Bounds on Li₂H₂⁶⁺ (line, R = 2 bohr) carried over from other molecules

Two electrons move in the continuum around fixed nuclei: Li(1), H(1), H(2) and Li(2) lie on a line in that order, with spacing R, where R = 2. In atomic units Ĥ = h₁ + h₂ + 1/r₁₂, with h = −∇²/2 − 3/r_Li(1) − 1/r_H(1) − 1/r_H(2) − 3/r_Li(2). Energies omit the nuclear repulsion, 1/2 + 2·3/2 + 2·3/4 + 9/6 = 6.5. The point group is D∞h, of whose rotations about the z axis only multiples of 45° are used to sort the states. How well do certified results for other charges and sizes bound the energy E of its lowest singlet and triplet, with no new integral?

Bounds are rounded outwards (lower ones down, upper ones up), with L/κ and its weighted sum rounded down and the cost of missing charge up. Percentages come from the printed numbers.

Let another molecule have the certified lower bound L, and fit on some of these centres when enlarged κ times. Scaling gives κT − ΣZ/r + 1/r₁₂ ≥ L/κ with its charges Z, where T is the kinetic energy. Averaging over equivalent placings shares those charges out. From a library of solved molecules of comparable charge and size, a linear program picks some, with weights w that use no more repulsion than Ĥ has (Σw ≤ 1), and leave a share t = 1 − Σwκ ≥ 0 of T. If charges totalling z are missing once w is rounded down, they and tT are bounded like a hydrogenic atom, which costs z²/t for singlets and 5z²/(8t) for triplets. Then E is at least Σ wL/κ less that cost. Each row names a molecule, its charges and the centres that it is put on, and κ is the first two centres' distance here over that in the molecule (rounded up if irrational). The linear program is run with molecules of up to two, three and then four centres, and a run is left out if it closes under a tenth of the remaining gap to the direct upper bound below.

singlets of diatomics | L | κ | Z at Li(1) | Z at H(1) | L/κ | w
Be₂⁶⁺ (4, 4) on Li(1), Li(2) | −18.805 | 6/2.5 = 2.4 | 4 | 0 | −7.836 | 1/48
BHe⁵⁺ (5, 2) on Li(1), H(1) | −23.633 | 2/2.5 = 0.8 | 2.5 | 1 | −29.542 | 0.3125
BLi⁶⁺ (5, 3) on Li(1), H(1) | −24.434 | 2/2.5 = 0.8 | 2.5 | 1.5 | −30.543 | 17/48
OH⁷⁺ (8, 1) on Li(1), H(1) | −60.491 | 2/1.5 = 4/3 | 4 | 0.5 | −45.369 | 0.3125
weighted sum |  | 1 | 3 | 1 | −34.3903 | 1

No charge is missing, so E ≥ −34.3903.

singlets of up to four centres | L | κ | Z at Li(1) | Z at H(1) | L/κ | w
LiHeH₂⁵⁺ (3, 1, 1, 2) on Li(1), H(1), H(2), Li(2) | −9.020 | 2/2.5 = 0.8 | 2.5 | 1 | −11.275 | 1
weighted sum |  | 0.8 | 2.5 | 1 | −11.2750 | 1

With z = 2·0.5 and t = 0.2, E ≥ −11.2750 − 5.0000 = −16.2750. From above, the library's best singlet trial function for this shape, that of He₂H₂⁴⁺ (2, 1, 1, 2) on Li(1), H(1), H(2), Li(2), with κ = 0.8, has T ≤ 3.934, 1/r₁₂ ≤ 0.137 and Σ1/r ≥ 2.111 at Li(1)/Li(2) and 0.621 at H(1)/H(2), so E ≤ 3.934/0.8² + (0.137 − 6·2.111 − 2·0.621)/0.8 ≤ −11.066.

triplets of diatomics | L | κ | Z at Li(1) | Z at H(1) | L/κ | w
BHe⁵⁺ (5, 2) on Li(1), H(1) | −17.010 | 2/2.5 = 0.8 | 2.5 | 1 | −21.263 | 0.6
CH⁵⁺ (6, 1) on Li(1), H(1) | −22.536 | 2/2 = 1 | 3 | 0.5 | −22.536 | 0.2
FLi¹⁰⁺ (9, 3) on Li(1), H(1) | −55.059 | 2/1.25 = 1.6 | 4.5 | 1.5 | −34.412 | 0.2
weighted sum |  | 1 | 3 | 1 | −24.1474 | 1

No charge is missing, so E ≥ −24.1474.

triplets of up to four centres | L | κ | Z at Li(1) | Z at H(1) | L/κ | w
LiHeH₂⁵⁺ (3, 1, 1, 2) on Li(1), H(1), H(2), Li(2) | −8.246 | 2/2.5 = 0.8 | 2.5 | 1 | −10.308 | 1
weighted sum |  | 0.8 | 2.5 | 1 | −10.3080 | 1

With z = 2·0.5 and t = 0.2, E ≥ −10.3080 − 3.1250 = −13.4330. From above, the library's best triplet trial function for this shape, that of He₂H₂⁴⁺ (2, 1, 1, 2) on Li(1), H(1), H(2), Li(2), with κ = 0.8, has T ≤ 3.934, 1/r₁₂ ≤ 0.137 and Σ1/r ≥ 2.111 at Li(1)/Li(2) and 0.621 at H(1)/H(2), so E ≤ 3.934/0.8² + (0.137 − 6·2.111 − 2·0.621)/0.8 ≤ −11.066.

Solving this system directly shows the losses. In brackets is each bound's distance from the direct upper bound, relative to the ionization energy (the ion's ground energy, from a separate trial function, less this level's upper bound: −5.755 + 11.341 = 5.586 for ¹Σg⁺, −5.755 + 11.341 = 5.586 for ³Σu⁺):

spin | direct enclosure | direct, without electron repulsion | carried lower bounds | carried upper bound
singlet | [−11.34198362, −11.34197950] | −11.522 (3.2%) | −34.3903 (413%), −16.2750 (88%) | −11.066 (4.9%)
triplet | [−11.34198265, −11.34197946] | −11.522 (3.2%) | −24.1474 (229%), −13.4330 (37%) | −11.066 (4.9%)